Ground-state bootstrap of a Kerr oscillator and one linear mode with two-photon driving

Bosonic modes a and b have, with no cut-off on the number of quanta,
  H = a†²a² + 2a†a − 0.5(a†² + a²) + b†b + (a†b + b†a).
Bound its lowest eigenvalue E₀ on both sides.

Bounds, including derived ones, are rounded outwards (lower ones down, upper ones up). Widths and growth factors come from the printed numbers.

Means are taken in a ground state, averaged over (a, b) → (−a, −b) and complex conjugation, so they are real. The equations of motion are
  [a, H] = 2a†a² − a† + 2a + b
  [b, H] = a + b
Stationarity, ⟨[O, H]⟩ = 0, gives
  O = a²: 4⟨a†a³⟩ + 6⟨a²⟩ − 2⟨a†a⟩ + 2⟨ab⟩ − 1 = 0
  O = a†b: −2⟨a†b†a²⟩ + ⟨a†a⟩ + ⟨ab⟩ − ⟨b†a⟩ − ⟨b†b⟩ = 0
  O = ab: 2⟨a†a²b⟩ + ⟨a²⟩ + 3⟨ab⟩ − ⟨b†a⟩ + ⟨b²⟩ = 0
  O = b²: 2⟨ab⟩ + 2⟨b²⟩ = 0
No operator lowers the ground energy, so ⟨O†[H, O]⟩ ≥ 0:
  O = a: −2⟨a†²a²⟩ + ⟨a²⟩ − 2⟨a†a⟩ − ⟨b†a⟩ ≥ 0
  O = a†: 2⟨a†²a²⟩ − ⟨a²⟩ + 6⟨a†a⟩ + ⟨b†a⟩ + 2 ≥ 0
  O = b: −⟨b†a⟩ − ⟨b†b⟩ ≥ 0
  O = b†: ⟨b†a⟩ + ⟨b†b⟩ + 1 ≥ 0
  O = a†a: 2⟨a²⟩ − ⟨b†a⟩ ≥ 0
  O = a†b: 2⟨a†²b†a²b⟩ − ⟨a†b†a²⟩ − ⟨b†a²b⟩ + 5⟨a†b†ab⟩ + ⟨b†²ab⟩ − ⟨b†a⟩ + ⟨b†b⟩ ≥ 0

By themselves, squares O†O with O above weight 2 add nothing, since their leading terms can't cancel. They count in the rows that impose both ⟨O†O⟩ ≥ 0 and ⟨O†[H, O]⟩ ≥ 0. The weights are 1 for a and 2 for b. The table has the least and greatest ⟨H⟩ that the constraints allow, for all O up to a weight, from exactly checked semidefinite duals. The width between them is relative to 0.102, the best upper bound's gain over the best coherent state, whose energy is about 0.

constraints | free moments | lower | upper | width | seconds
squares only | 9 | −0.1042 | none | — | 0.02
both, weight 2 | 9 | −0.1042 | −0.0929 | 0.11 | 0.04
both, weight 3 | 20 | −0.102329 | −0.1010 | 0.013 | 0.2
both, weight 4 | 35 | −0.102266828 | −0.10226585 | 9.6×10⁻⁶ | 0.2
both, weight 5 | 58 | −0.102266781 | −0.102266780 | 9.8×10⁻⁹ | 1

A trial state with 30 oscillator states a mode gives E₀ ≤ −0.102266780. With constraints left out at weight 3, each bound's distance from the opposite end of the best interval, [−0.102266781, −0.102266780], grows by the factor in brackets:

restriction | lower | upper
O above weight 2 only annihilates | −0.1041 (×29) | −0.0929 (×7.4)
O above weight 2 has at most one creation operator | −0.10243 (×2.6) | −0.0929 (×7.4)
no O above weight 2 mixes modes | −0.102329 (×1.0) | −0.1010 (×1.0)
⟨O†[H, O]⟩ ≥ 0 only to weight 2, stationarity kept | −0.102331 (×1.0) | −0.1001 (×1.7)
⟨O†O⟩ only to weight 2 | −0.1042 (×31) | −0.0995 (×2.2)

With ⟨H⟩ at most the trial state's energy, the constraints bound other means, beside uncertified values.

mean of | certified at weight 3 | an optimum with squares only
a†a | [0.05292, 0.05326] | 0.057
b†b | [0.02297, 0.02328] | 0.026
a†²a² | [0.04427, 0.04440] | 0.047
a†² + a² | [0.41799, 0.41862] | 0.43
a†b + b†a | [−0.06712, −0.06643] | −0.074
a†b† + ab | [−0.2218, −0.2205] | −0.24

The vacuum gives E₀ ≤ 0. On the Fock states |0, 0⟩, |0, 2⟩, |1, 1⟩, |2, 0⟩, |3, 1⟩,
  H = [0, 0, 0, −0.5√2, 0; 0, 2, √2, 0, 0; 0, √2, 3, √2, −0.5√6; −0.5√2, 0, √2, 6, 0; 0, 0, −0.5√6, 0, 13],
and the vector (1, 0.06, −0.1, 0.14, −0.01) gives E₀ ≤ −0.0976. The ratio ⟨a†²a²⟩/⟨a†a⟩² is in [15.60, 15.86], so the quanta are bunched. The variance of i(a† − a) is in [0.6872, 0.6886], below the vacuum's 1.